Borromean windows of AAABC and its parts, in Gaussian wells

Particles move in the three-dimensional continuum at zero total momentum, with H = Σkᵢpᵢ² + gΣxᵢⱼ v(rᵢⱼ), p = −i∇ and v(r) = −exp(−r²). Here k = ħ²/2m is 1/2 for A, 1 for B and 1/10 for C, and x is 0 for AA, 1 for AB, 0.34 for AC and 0.37 for BC. Like particles are bosons. For AAB, AAC, ABC, AAAB, AAAC, AABC and AAABC, numbered as written, bound the critical g above which H has negative spectrum. Which can be bound while none of their parts is?

Bounds are rounded outwards (lower ones down, upper ones up), which can only narrow a proved window. The table's ratios come from the printed bounds, and are also rounded outwards.

Counting nodes at zero energy shows that p² + gv first binds at g₀ ∈ [2.684, 2.6841]. So a pair binds at g₀(kᵢ + kⱼ)/x, which is in [4.026, 4.027] for AB, [4.736, 4.737] for AC and [7.979, 7.980] for BC.
If the kinetic energy T is at least Σaᵢⱼpᵢⱼ², with each pᵢⱼ conjugate to rᵢⱼ, then H ≥ 0 for g ≤ g₀ min(a/x). The naive shares (kᵢ + kⱼ)/(number of bodies − 1) drop each pair's overall motion, and Hall and Post's (kᵢ + kⱼ)(mᵢ + mⱼ)/Σm do not. Better still, take a simplex with squared edges Dᵢⱼ, put (Dⱼₗ − Dᵢₗ)/2Dᵢⱼ of each spectator's pₗ into pᵢⱼ, match T whenever pᵢ = −pⱼ and the rest vanish, and tune D until a is nearly proportional to x. Shares and their equations are exact rationals, used unrounded, and decimals of a/x are rounded down. In the other direction, a trial state has negative energy above g = ⟨T⟩/⟨−Σxv⟩.

AAB. For AB, the naive a/x = 3/4 gives 2.013, and Hall and Post's 9/10 gives 2.415. Edges D₁₂ = 21 and D₁₃ = 17 give p₁₂ = (p₁ − p₂)/2 and p₁₃ = (p₁ − p₃)/2 − (2/17)p₂. Matching needs
a₁₂ + 0.7630 a₁₃ ≈ 1
(1/4) a₁₂ + 1.1462 a₁₃ ≈ 1.5
so T ≈ 0.001811 p₁₂² + 1.308 (p₁₃² + p₂₃²). Now a/x ≥ 1.308, and nothing binds up to 3.510. A Gaussian with ⟨r²⟩ ≈ (3.71, 3.00) has ⟨T⟩ ≤ 1.964 and ⟨Σxv⟩ ≤ −0.3849, so its energy is negative from g = 5.103.

AAC. For AC, the naive a/x = 15/17 gives 2.368, and Hall and Post's 1.512 gives 4.058. Edges D₁₂ = 64 and D₁₃ = 35 give p₁₂ = (p₁ − p₂)/2 and p₁₃ = (p₁ − p₃)/2 − (29/70)p₂. Matching needs
a₁₂ + 1.6718 a₁₃ ≈ 1
(1/4) a₁₂ + 1.0073 a₁₃ ≈ 0.6
so T ≈ 0.007202 p₁₂² + 0.5938 (p₁₃² + p₂₃²). Now a/x ≥ 1.746, and nothing binds up to 4.686. A Gaussian with ⟨r²⟩ ≈ (5.50, 3.00) has ⟨T⟩ ≤ 0.8938 and ⟨Σxv⟩ ≤ −0.1308, so its energy is negative from g = 6.834.

ABC. For AB, AC and BC, the naive a/x = (3/4, 15/17, 55/37) gives 2.013, and Hall and Post's (9/26, 1.628, 2.515) gives only 0.929. Edges D₁₂ = 48, D₁₃ = 33 and D₂₃ = 49 give p₁₂ = (p₁ − p₂)/2 + (1/6)p₃, p₁₃ = (p₁ − p₃)/2 + (1/66)p₂ and p₂₃ = (p₂ − p₃)/2 − (15/98)p₁. Matching needs
a₁₂ + 0.2351 a₁₃ + 0.4265 a₂₃ ≈ 1.5
(1/9) a₁₂ + a₁₃ + 0.1204 a₂₃ ≈ 0.6
(4/9) a₁₂ + 0.2654 a₁₃ + a₂₃ ≈ 1.1
so T ≈ 1.210 p₁₂² + 0.4110 p₁₃² + 0.4531 p₂₃². Now a/x ≥ (1.210, 1.208, 1.224), and nothing binds up to 3.242. A Gaussian with ⟨r²⟩ ≈ (3.19, 2.41, 3.37) has ⟨T⟩ ≤ 1.541 and ⟨Σxv⟩ ≤ −0.3248, so its energy is negative from g = 4.745.

AAAB. For AB, the naive a/x = 1/2 gives 1.342, and Hall and Post's 9/14 gives 1.725. Edges D₁₂ = 40 and D₁₄ = 31 give p₁₂ = (p₁ − p₂)/2 and p₁₄ = (p₁ − p₄)/2 − (9/62)(p₂ + p₃). Matching needs
(3/2) a₁₂ + 0.8325 a₁₄ ≈ 1
(1/2) a₁₂ + 1.2518 a₁₄ ≈ 1.5
so T ≈ 0.002136 (p₁₂² + p₁₃² + p₂₃²) + 1.197 (p₁₄² + p₂₄² + p₃₄²). Now a/x ≥ 1.197, and nothing binds up to 3.212. A Gaussian with ⟨r²⟩ ≈ (3.87, 3.00) has ⟨T⟩ ≤ 2.698 and ⟨Σxv⟩ ≤ −0.5773, so its energy is negative from g = 4.674.

AAAC. For AC, the naive a/x = 10/17 gives 1.578, and Hall and Post's 45/34 gives 3.552. Edges D₁₂ = 79 and D₁₄ = 43 give p₁₂ = (p₁ − p₂)/2 and p₁₄ = (p₁ − p₄)/2 − (18/43)(p₂ + p₃). Matching needs
(3/2) a₁₂ + 1.6877 a₁₄ ≈ 1
(1/2) a₁₂ + 1.0133 a₁₄ ≈ 0.6
so T = 0.00096 (p₁₂² + p₁₃² + p₂₃²) + 0.59168 (p₁₄² + p₂₄² + p₃₄²). Now a/x ≥ 1.740, and nothing binds up to 4.670. A Gaussian with ⟨r²⟩ ≈ (5.51, 3.00) has ⟨T⟩ ≤ 1.333 and ⟨Σxv⟩ ≤ −0.1963, so its energy is negative from g = 6.791.

AABC. For AB, AC and BC, the naive a/x = (1/2, 10/17, 0.9909) gives 1.342, and Hall and Post's (3/10, 24/17, 2.180) gives only 0.805. Edges D₁₂ = 89, D₁₃ = 81, D₁₄ = 58 and D₃₄ = 68 give p₁₂ = (p₁ − p₂)/2, p₁₃ = (p₁ − p₃)/2 − (4/81)p₂ + (5/81)p₄, p₁₄ = (p₁ − p₄)/2 − (31/116)p₂ − (13/116)p₃ and p₃₄ = (p₃ − p₄)/2 − (23/136)(p₁ + p₂). Matching needs
a₁₂ + 0.6036 a₁₃ + 1.1773 a₁₄ ≈ 1
(1/4) a₁₂ + 1.2031 a₁₃ + 0.3987 a₁₄ + 0.4477 a₃₄ ≈ 1.5
(1/4) a₁₂ + 0.2044 a₁₃ + 1.0542 a₁₄ + 0.1095 a₃₄ ≈ 0.6
0.6311 a₁₃ + 0.3010 a₁₄ + a₃₄ ≈ 1.1
so T ≈ 0.0008181 p₁₂² + 0.9976 (p₁₃² + p₂₃²) + 0.3372 (p₁₄² + p₂₄²) + 0.3689 p₃₄². Now a/x ≥ (0.9975, 0.9917, 0.9971), and nothing binds up to 2.661. A Gaussian with ⟨r²⟩ ≈ (3.72, 3.32, 2.49, 2.85) has ⟨T⟩ ≤ 2.257 and ⟨Σxv⟩ ≤ −0.5795, so its energy is negative from g = 3.895.

AAABC. For AB, AC and BC, the naive a/x = (3/8, 15/34, 0.7432) gives 1.006, and Hall and Post's (9/34, 1.245, 1.923) gives only 0.710. Edges D₁₂ = 129, D₁₄ = 110, D₁₅ = 81 and D₄₅ = 81 give p₁₂ = (p₁ − p₂)/2, p₁₄ = (p₁ − p₄)/2 − (19/220)(p₂ + p₃), p₁₅ = (p₁ − p₅)/2 − (8/27)(p₂ + p₃) − (29/162)p₄ and p₄₅ = (p₄ − p₅)/2 − (29/162)(p₁ + p₂ + p₃). Matching needs
(3/2) a₁₂ + 0.6876 a₁₄ + 1.2682 a₁₅ ≈ 1
(1/2) a₁₂ + 1.3422 a₁₄ + 0.4886 a₁₅ + 0.4611 a₄₅ ≈ 1.5
(1/2) a₁₂ + 0.2649 a₁₄ + 1.0830 a₁₅ + 0.1030 a₄₅ ≈ 0.6
(3/4) a₁₄ + 0.3091 a₁₅ + a₄₅ ≈ 1.1
so T ≈ 0.002647 (p₁₂² + p₁₃² + p₂₃²) + 0.8899 (p₁₄² + p₂₄² + p₃₄²) + 0.3029 (p₁₅² + p₂₅² + p₃₅²) + 0.3390 p₄₅². Now a/x ≥ (0.8899, 0.8907, 0.9160), and nothing binds up to 2.388. A Gaussian with ⟨r²⟩ ≈ (3.96, 3.34, 2.54, 2.53) has ⟨T⟩ ≤ 2.913 and ⟨Σxv⟩ ≤ −0.8329, so its energy is negative from g = 3.498.

Sums of correlated Gaussians (their number and time in brackets) give upper bounds. A cluster also has negative spectrum once any part of it does, which gives the better upper bound 4.737 for AAC (from AC) and 4.737 for AAAC (from AC). The last column is the critical g relative to the g at which one of the cluster's pairs first binds, so it is at most 1.
cluster | critical g ≥ | ≤, small basis | ≤, large basis | ratio
AAB | 3.510 | 3.916 (8, 0.1 s) | 3.896 (32, 1.1 s) | [0.871, 0.968]
AAC | 4.686 | 4.750 (8, 0.1 s) | 4.739 (32, 1.3 s) | [0.989, 1.000]
ABC | 3.242 | 3.859 (8, 0.2 s) | 3.814 (32, 1.1 s) | [0.805, 0.948]
AAAB | 3.212 | 3.761 (6, 0.3 s) | 3.728 (28, 3.9 s) | [0.797, 0.926]
AAAC | 4.670 | 4.834 (6, 0.3 s) | 4.741 (28, 3.1 s) | [0.985, 1.000]
AABC | 2.661 | 3.317 (10, 0.2 s) | 3.300 (48, 4.1 s) | [0.660, 0.820]
AAABC | 2.388 | 3.046 (6, 0.3 s) | 3.020 (28, 6.5 s) | [0.592, 0.751]
AAB is bound with no bound part for 3.896 < g ≤ 4.026. For AAC no window below the pair's 4.736 is proved. ABC is bound with no bound part for 3.814 < g ≤ 4.026. AAAB has negative spectrum before any pair does, but AAB is only excluded up to 3.510, so which of them binds first is undecided. For AAAC no window below the pair's 4.736 is proved. AABC has negative spectrum before any pair does, but ABC is only excluded up to 3.242, so which of them binds first is undecided. AAABC has negative spectrum before any pair does, but AABC is only excluded up to 2.661, so which of them binds first is undecided.